The fourth gap of the optical superlattice 6 cos 2x + 8 cos 4x − 6 cos 8x

An atom on the infinite line has H = −d²/dx² + V with V = 6 cos 2x + 8 cos 4x − 6 cos 8x, of period π, in recoil units. Bound the gap between bands 4 and 5.

Bounds are rounded outwards (lower ones down, upper ones up). Percentages, and bounds on the gap for this V, come from the printed numbers.

V is even, so by Floquet theory gap n lies between the levels aₙ and bₙ that grow out of cos nx and sin nx. Here they are a₄ and b₄, of period π. Subdividing the period proves V ≥ v = −14.2, against −20 from the amplitudes alone.

a₄ is the third level among 1, cos 2x, cos 4x, …, where
V × 1 = 6 cos 2x + 8 cos 4x − 6 cos 8x
V cos 2x = 3 + 4 cos 2x + 3 cos 4x + cos 6x − 3 cos 10x
V cos 4x = 4 + 3 cos 2x − 3 cos 4x + 3 cos 6x + 4 cos 8x − 3 cos 12x
V cos 6x = cos 2x + 3 cos 4x + 3 cos 8x + 4 cos 10x − 3 cos 14x
V cos 8x = −3 + 4 cos 4x + 3 cos 6x + 3 cos 10x + 4 cos 12x − 3 cos 16x
Twice the mean of f(H − E)g, for f and g up to cos 8x, is the matrix

  [−2E, 6, 8, 0, −6]
  [6, 8 − E, 3, 1, 0]
  [8, 3, 13 − E, 3, 4]
  [0, 1, 3, 36 − E, 3]
  [−6, 0, 4, 3, 64 − E]

At E = 16.77 its pivots in Gaussian elimination (exact in sign) are −33.5, −7.70, 0.689, 0.810 and −22.1. As three are negative, min–max gives a₄ < 16.77. On the omitted waves H − E ≥ q² + v − E, where q ≥ 10 is the wave number. So the Schur complement is at least the matrix minus Σ uuᵀ/(q² + v − E), with u each wave's column of couplings. For the lower bound take E = 16.64:

omitted | u | denominator
cos 10x | (0, −3, 0, 4, 3) | 100 − 14.2 − 16.64 = 69.16
cos 12x | (0, 0, −3, 0, 4) | 144 − 14.2 − 16.64 = 113.16
cos 14x | (0, 0, 0, −3, 0) | 196 − 14.2 − 16.64 = 165.16
cos 16x | (0, 0, 0, 0, −3) | 256 − 14.2 − 16.64 = 225.16

The entries that change are
(2, 2): −8.64 − 9/69.16 ≈ −8.77013
(2, 4): 1 + 12/69.16 ≈ 1.17351
(2, 5): 0 + 9/69.16 ≈ 0.13013
(3, 3): −3.64 − 9/113.16 ≈ −3.71953
(3, 5): 4 + 12/113.16 ≈ 4.10604
(4, 4): 19.36 − 16/69.16 − 9/165.16 ≈ 19.07416
(4, 5): 3 − 12/69.16 ≈ 2.82649
(5, 5): 47.36 − 9/69.16 − 16/113.16 − 9/225.16 ≈ 47.04850

The pivots become −33.3, −7.69, 0.770, 1.69 and 9.95. As only two are negative, a₄ ≥ 16.64.

b₄ is the second level among sin 2x, sin 4x, sin 6x, …, where
V sin 2x = −4 sin 2x + 3 sin 4x + 7 sin 6x − 3 sin 10x
V sin 4x = 3 sin 2x + 3 sin 4x + 3 sin 6x + 4 sin 8x − 3 sin 12x
V sin 6x = 7 sin 2x + 3 sin 4x + 3 sin 8x + 4 sin 10x − 3 sin 14x
V sin 8x = 4 sin 4x + 3 sin 6x + 3 sin 10x + 4 sin 12x − 3 sin 16x
V sin 10x = −3 sin 2x + 4 sin 6x + 3 sin 8x + 3 sin 12x + 4 sin 14x − 3 sin 18x
Up to sin 10x the matrix is

  [−E, 3, 7, 0, −3]
  [3, 19 − E, 3, 4, 0]
  [7, 3, 36 − E, 3, 4]
  [0, 4, 3, 64 − E, 3]
  [−3, 0, 4, 3, 100 − E]

At E = 18.38 its pivots are −18.4, 1.11, 4.82, 1.67 and −83.2. As two are negative, b₄ < 18.38. For the lower bound take E = 18.27:

omitted | u | denominator
sin 12x | (0, −3, 0, 4, 3) | 144 − 14.2 − 18.27 = 111.53
sin 14x | (0, 0, −3, 0, 4) | 196 − 14.2 − 18.27 = 163.53
sin 16x | (0, 0, 0, −3, 0) | 256 − 14.2 − 18.27 = 223.53
sin 18x | (0, 0, 0, 0, −3) | 324 − 14.2 − 18.27 = 291.53

The entries that change are
(2, 2): 0.73 − 9/111.53 ≈ 0.6493
(2, 4): 4 + 12/111.53 ≈ 4.1076
(2, 5): 0 + 9/111.53 ≈ 0.0807
(3, 3): 17.73 − 9/163.53 ≈ 17.6750
(3, 5): 4 + 12/163.53 ≈ 4.0734
(4, 4): 45.73 − 16/111.53 − 9/223.53 ≈ 45.5463
(4, 5): 3 − 12/111.53 ≈ 2.8924
(5, 5): 81.73 − 9/111.53 − 16/163.53 − 9/291.53 ≈ 81.5206

The pivots become −18.3, 1.14, 5.28, 3.83 and 24.3. As only one is negative, b₄ ≥ 18.27.

So 1.5 ≤ b₄ − a₄ ≤ 1.74. With other numbers of waves in each sector:

waves | a₄ | b₄ | uncertainty/gap | time
3 | [15.7, 17.3] | [18.18, 18.64] | 127% | 3 ms
4 | [16.64, 16.79] | [18.27, 18.39] | 17% | 2 ms
5 | [16.64, 16.77] | [18.277, 18.371] | 14% | 2 ms
6 | [16.661, 16.715] | [18.2865, 18.2901] | 3.6% | 2 ms
7 | [16.6664, 16.6687] | [18.28678, 18.28727] | 0.17% | 3 ms
8 | [16.66659, 16.66673] | [18.286804, 18.286838] | 0.011% | 3 ms
9 | [16.666598, 16.666633] | [18.286805, 18.286824] | 0.0033% | 2 ms
10 | [16.6665994, 16.6666091] | [18.28680626, 18.28680671] | 0.00063% | 2 ms

The gap therefore lies in [1.62019716, 1.62020731]. Against b₄ ≈ 18.28681, the upper bound from five waves, 18.37056, is 0.08375 too high and the lower one, 18.27712, is 0.00969 too low. Using the smallest denominator throughout would leave it 0.01106 too low. Aronszajn's projection of V − v on the same waves leaves it 0.00754 too low.

Perturbatively, a₄ − b₄ is about twice the amplitude for scattering from wave number −4 to 4. Keeping only forward steps:
−4 → −2 → 0 → 2 → 4: 3×3×3×3/(12×16×12) ≈ 0.0352
−4 → −2 → 0 → 4: 3×3×4/(12×16) ≈ 0.188
−4 → −2 → 2 → 4: 3×4×3/(12×12) ≈ 0.250
−4 → 0 → 2 → 4: 4×3×3/(16×12) ≈ 0.188
−4 → 0 → 4: 4×4/16 ≈ 1.00
−4 → 4: −3
Twice their sum is about −2.68, which is 1.65 times the true value.

Changing one amplitude:

amplitude of cos 8x | a₄ − b₄
6 | [7.14, 7.15]
0 | [2.63, 2.64]
−3 | [0.482, 0.483]
−6 | [−1.63, −1.62]
−12 | [−5.78, −5.77]
−18 | [−10.1, −10.0]

The change of sign proves that gap 4 closes for some amplitude between −6 and −3.